Magnetization steps of spins 1 on a tube of 6 stacked triangles

All 18 sites have spin s = 1. H = Σ J Sᵢ·Sⱼ over 33 bonds:
J = 1 on 1–2, 1–3, 1–4, 2–3, 2–5, 3–6, 4–5, 4–6, 4–7, 5–6, 5–8, 6–9, 7–8, 7–9, 7–10, 8–9, 8–11, 9–12, 10–11, 10–12, 10–13, 11–12, 11–14, 12–15, 13–14, 13–15, 13–16, 14–15, 14–17, 15–18, 16–17, 16–18, 17–18
Bound the lowest energy E(S) of each total spin. With M the total Sᶻ, which M are provably the ground state's in H − hM?

Bounds on E(S) are rounded outwards (lower ones down, upper ones up), and the largest ε is rounded up. Gaps come from the printed bounds.

The polarized state has E(18) = 33×1 = 33. A magnon Σ uᵢS⁻ᵢ lowers this by ε if εuᵢ = Σⱼ J sⱼ(uᵢ − uⱼ). Here Σⱼ J sⱼ is 3 on {1,2,3,16,17,18} and 4 on {4…15}, which leads to ε(ε − 1)(ε − 2)(ε − 3)³(ε − 4)²(ε − 5)²(ε − 6)²(ε² − 4ε + 1)(ε² − 10ε + 22)² = 0. The largest ε is the top root of ε² − 10ε + 22, just under 6.7321 (2-fold). With each spin split into 2s spins 1/2, magnons are bosons whose hard cores and SᶻSᶻ repulsion (J > 0) only raise the energy, so E(18 − k) ≥ 33 − 6.7321k, and ε is the saturation field.

For S = 15, split H − 7M into solvable pieces, whose minima add up to a lower bound. S(A) sums the spins on the sites A, and a ⊗ b → c gives the sizes of two spins and of their sum. M′ is a piece's own M:
  S₁·S₄ − 2M′ is least at 1 ⊗ 1 → 1: −1 − 2×1 = −3; likewise S₂·S₅, S₃·S₆, S₁₃·S₁₆, S₁₄·S₁₇ and S₁₅·S₁₈
  S₄·S₇ − 2M′ is least at 1 ⊗ 1 → 1: −1 − 2×1 = −3; likewise S₅·S₈, S₆·S₉, S₁₀·S₁₃, S₁₁·S₁₄ and S₁₂·S₁₅
  S₇·S₁₀ − 2M′ is least at 1 ⊗ 1 → 1: −1 − 2×1 = −3; likewise S₈·S₁₁ and S₉·S₁₂
  0.5 S(1,2,3)² − 3M′ is least at spin 2: 0.5×6 − 3×2 = −3; likewise S(16,17,18)²
  0.5 S(4,5,6)² − 3M′ is least at spin 2: 0.5×6 − 3×2 = −3; likewise S(13,14,15)²
  0.5 S(7,8,9)² − 3M′ is least at spin 2: 0.5×6 − 3×2 = −3; likewise S(10,11,12)²
The pieces' fields total 3 + 2 = 5 on 1, 2, 3, 16, 17, 18; 3 + 2×2 = 7 on 4…15. The field missing on single spins costs at most 6×2×1 = 12. Subtract the squares' s(s+1) terms, 18. The sum is −6×3 − 6×3 − 3×3 − 2×3 − 2×3 − 2×3 − 12 − 18 = −93, so at M = S, E(S) ≥ −93 + 7S.

A moment bound minimizes ⟨H⟩ requiring only ⟨O†O⟩ ≥ 0 for spin polynomials O of a given degree, and that S² acts as S(S+1) in the moments used. From degree 2 it also uses two facts about a sector's lowest state: ⟨[H, Sᵢ·Sⱼ×Sₖ]⟩ = 0, and ⟨[O, [H, O]]⟩ ≥ 0 for O = Σ c Sᵢ·Sⱼ. At S = 15 the sizes are 21 (<0.1 s) and 1116 (3 s) moments. Certified bounds on E(S), with the pieces retuned for each S:
S | multiplets | magnons ≥ | pieces ≥ | degree 1 ≥ | degree 2 ≥ | trial ≤
17 | 17 | 26.267 | 26.000 | 4.558 | 25.865 | 26.268
16 | 153 | 19.535 | 19.000 | −1.358 | 19.241 | 19.944
15 | 951 | 12.803 | 12.000 | −6.905 | 13.075 | 13.970
14 | 4539 | 6.071 | 5.000 | −12.088 | 7.338 | 8.464
13 | 17,595 | −0.661 | −1.000 | −16.912 | 2.013 | 3.304
12 | 57,324 | −7.393 | −7.000 | −21.380 | −2.912 | −1.519
11 | 160,548 | −14.125 | −12.000 | −25.496 | −7.446 | −5.930
10 | 392,598 | −20.857 | −17.000 | −29.261 | −11.596 | −10.018
9 | 847,382 | −27.589 | −21.500 | −32.679 | −15.370 | −13.775
8 | 1,626,322 | −34.321 | −26.000 | −35.751 | −18.773 | −17.155
7 | 2,787,966 | −41.054 | −29.000 | −38.478 | −21.806 | −20.202
6 | 4,276,350 | −47.786 | −32.000 | −40.862 | −24.473 | −22.919
5 | 5,860,206 | −54.518 | −35.000 | −42.903 | −26.773 | −25.244
4 | 7,131,024 | −61.250 | −36.667 | −44.603 | −28.703 | −27.228
3 | 7,596,144 | −67.982 | −38.000 | −45.963 | −30.257 | −28.855
2 | 6,857,307 | −74.714 | −39.334 | −46.982 | −31.425 | −30.095
1 | 4,805,595 | −81.446 | −40.667 | −47.661 | −32.195 | −30.952
0 | 1,730,787 | −88.178 | −42.000 | −48.001 | −32.562 | −31.378

Relative to the spectrum's width, about 33 + 31.378 = 64.378, the worst gaps to the trial energies are 88% for magnons (at S = 0), 16% for pieces (at S = 0), 34% for degree 1 (at S = 17) and 2.5% for degree 2 (at S = 8).

M = S is lowest wherever its trial energy − hS is below the lower bound − hS′ of every other spin S′. That proves no step below saturation.